Casimir bounds for a Heisenberg magnet on a graph of seven sites and 14 bonds

Site i has spin sᵢ and spin vector Sᵢ (ħ = 1). Enclose the lowest eigenvalue E₀ of
  (a) H = S₁·S₂ + S₁·S₃ + S₁·S₄ + S₁·S₅ + S₁·S₆ + S₂·S₇ + S₃·S₄ + S₃·S₅ + S₃·S₇ + S₄·S₆ + S₄·S₇ + S₅·S₆ + S₅·S₇ + S₆·S₇, with all spins 1/2
  (b) H = 2S₁·S₂ + 2S₁·S₃ + 2S₁·S₄ + 2S₁·S₅ + 2S₁·S₆ + 2S₂·S₇ + 5S₃·S₄ + 5S₃·S₅ + 2S₃·S₇ + 5S₄·S₆ + 2S₄·S₇ + 5S₅·S₆ + 2S₅·S₇ + 2S₆·S₇, with all spins 3/2

Bounds are rounded outwards (lower ones down, upper ones up). Percentages come from the rounded numbers as printed.

(a) Giving each term its own lowest eigenvalue, E₀ ≥ −21/2. Larger blocks can do better, and the addition of angular momenta solves some of them.

If the spins of two groups of sites add up to p ≥ q, the scalar product of their spin vectors is at least −q(p + 1). Allowing stars (a site with some of its neighbours), write H as the sum of the left sides in
  (1/2)S₁·(S₂ + S₃ + S₄ + S₅ + S₆) ≥ −(1/2)·(1/2)·(7/2) = −7/8
  (1/2)S₂·(S₁ + S₇) ≥ −(1/2)·(1/2)·2 = −1/2
  (1/2)S₃·(S₁ + S₄ + S₅ + S₇) ≥ −(1/2)·(1/2)·3 = −3/4
  (1/2)S₄·(S₁ + S₃ + S₆ + S₇) ≥ −3/4
  (1/2)S₅·(S₁ + S₃ + S₆ + S₇) ≥ −3/4
  (1/2)S₆·(S₁ + S₄ + S₅ + S₇) ≥ −3/4
  (1/2)S₇·(S₂ + S₃ + S₄ + S₅ + S₆) ≥ −7/8
The shared terms add up: 1/2 + 1/2 = 1 for S₁·S₂, S₁·S₃, S₁·S₄, S₁·S₅, S₁·S₆, S₂·S₇, S₃·S₄, S₃·S₅, S₃·S₇, S₄·S₆, S₄·S₇, S₅·S₆, S₅·S₇, S₆·S₇. So E₀ ≥ −21/4 = −5.25.

Over all pairs of a group with total spin S, Σ Sᵢ·Sⱼ = [S(S+1) − Σ sᵢ(sᵢ+1)]/2. Allowing fully connected groups, write H as the sum of the left sides in
  S₂·(S₁ + S₇) ≥ −(1/2)·2 = −1
  S₁·S₃ + S₁·S₄ + S₃·S₄ ≥ (3/4 − 3·(3/4))/2 = −3/4
  S₁·S₅ + S₁·S₆ + S₅·S₆ ≥ −3/4
  S₃·S₅ + S₃·S₇ + S₅·S₇ ≥ −3/4
  S₄·S₆ + S₄·S₇ + S₆·S₇ ≥ −3/4
So E₀ ≥ −4. Allowing bipartite blocks (two groups with every bond between them) gains nothing.

For an upper bound, take a − b − c + d, where a = (1,2)(3,4)(5,7), b = (1,2)(3,7)(5,6), c = (1,3)(2,7)(4,6), d = (1,4)(2,7)(3,5) are products of singlets (↑↓ − ↓↑)/√2, with the free spin up. Between two of them, Sᵢ·Sⱼ is −3/4 or 3/4 times the overlap if their bonds link i to j in an odd or even number of steps, and otherwise 0. So
  ⟨a|H|a⟩ = (3/4)(−1 − 1 − 1) = −9/4
  ⟨a|b⟩ = 1/4, ⟨a|H|b⟩ = (3/16)(−1 − 1 + 1 − 1 + 1 + 1 − 1 − 1 + 1) = −3/16
  ⟨a|c⟩ = −1/8, ⟨a|H|c⟩ = (−3/32)(−1 − 1 + 1 − 1 − 1 − 1 − 1 + 1 − 1 − 1 + 1 + 1 − 1 − 1) = 9/16
  ⟨a|d⟩ = 1/4, ⟨a|H|d⟩ = (3/16)(−1 + 1 − 1 − 1 − 1 − 1 − 1 + 1 − 1 − 1) = −9/8
  ⟨b|H|b⟩ = (3/4)(−1 − 1 − 1) = −9/4
  ⟨b|c⟩ = 1/4, ⟨b|H|c⟩ = (3/16)(−1 − 1 − 1 − 1 − 1 − 1) = −9/8
  ⟨b|d⟩ = −1/8, ⟨b|H|d⟩ = (−3/32)(−1 − 1 − 1 + 1 − 1 − 1 + 1 − 1 − 1 + 1 − 1 − 1 + 1 − 1) = 9/16
  ⟨c|H|c⟩ = (3/4)(−1 − 1 − 1) = −9/4
  ⟨c|d⟩ = 1/4, ⟨c|H|d⟩ = (3/16)(−1 − 1 + 1 + 1 − 1 + 1 − 1 − 1 + 1) = −3/16
  ⟨d|H|d⟩ = (3/4)(−1 − 1 − 1) = −9/4
and ⟨H⟩ = [−9/4 − 2·(−3/16) − 2·(9/16) + 2·(−9/8) − 9/4 + 2·(−9/8) − 2·(9/16) − 9/4 − 2·(−3/16) − 9/4]/[1 − 2·(1/4) − 2·(−1/8) + 2·(1/4) + 1 + 2·(1/4) − 2·(−1/8) + 1 − 2·(1/4) + 1] = −10/3 ≤ −3.3333.

Hence −4 ≤ E₀ ≤ −3.3333, a gap of 20% of the trial energy's depth below the spectrum's mean (at 0). Numerically (uncertified) E₀ ≈ −3.5000, so the lower bound has 75% of the slack.

(b) Term by term, E₀ ≥ −150.

Allowing stars, write H as the sum of the left sides in
  2S₂·(S₁ + S₇) ≥ −2·(3/2)·4 = −12
  2S₃·(S₁ + S₄ + S₅ + S₇) ≥ −2·(3/2)·7 = −21
  S₄·(S₃ + S₆) ≥ −(3/2)·4 = −6
  2S₄·(S₁ + S₃ + S₆ + S₇) ≥ −21
  S₅·(S₃ + S₆) ≥ −6
  2S₅·(S₁ + S₃ + S₆ + S₇) ≥ −21
  2S₆·(S₁ + S₄ + S₅ + S₇) ≥ −21
Here 2 + 1 + 2 = 5 for S₃·S₄, S₃·S₅; 1 + 2 + 2 = 5 for S₄·S₆, S₅·S₆. So E₀ ≥ −108.

Allowing fully connected groups, write H as the sum of the left sides in
  2S₂·(S₁ + S₇) ≥ −12
  3S₄·(S₃ + S₆) ≥ −3·(3/2)·4 = −18
  3S₅·(S₃ + S₆) ≥ −18
  2[S₁·S₃ + S₁·S₄ + S₃·S₄] ≥ 2(3/4 − 3·(15/4))/2 = −21/2
  2[S₁·S₅ + S₁·S₆ + S₅·S₆] ≥ −21/2
  2[S₃·S₅ + S₃·S₇ + S₅·S₇] ≥ −21/2
  2[S₄·S₆ + S₄·S₇ + S₆·S₇] ≥ −21/2
Here 3 + 2 = 5 for S₃·S₄, S₄·S₆, S₃·S₅, S₅·S₆. So E₀ ≥ −90. Allowing bipartite blocks gains nothing.

For an upper bound, take the state with
  S₂ and S₁ + S₇ (spin 3) coupled to spin 3/2 up, with scalar product −6 and ⟨S₁ᶻ⟩ = ⟨S₇ᶻ⟩ = 6/5, ⟨S₂ᶻ⟩ = −9/10
  S₄ + S₅ (spin 3) and S₃ + S₆ (spin 3) coupled to spin 0, with scalar product −12
In a group of sites at its largest spin p, Sᵢ acts as sᵢ/p times the group's spin, and an inner bond gives sᵢsⱼ. The moments follow from a rule: if spins p and q are coupled to total spin S with Sᶻ = S, the first has the mean z component [S(S+1) + p(p+1) − q(q+1)]/(2S + 2). A bond between separate factors of the state gives ⟨Sᵢᶻ⟩⟨Sⱼᶻ⟩. This gives ⟨H⟩ = 2·(−3) + 2·(−3) + 5·(−3) + 5·(−3) + 5·(−3) + 5·(−3) = −72.

Hence −90 ≤ E₀ ≤ −72, a gap of 25% of the trial energy's depth below the spectrum's mean (at 0). Numerically E₀ ≈ −75.0000, so the lower bound has 83% of the slack.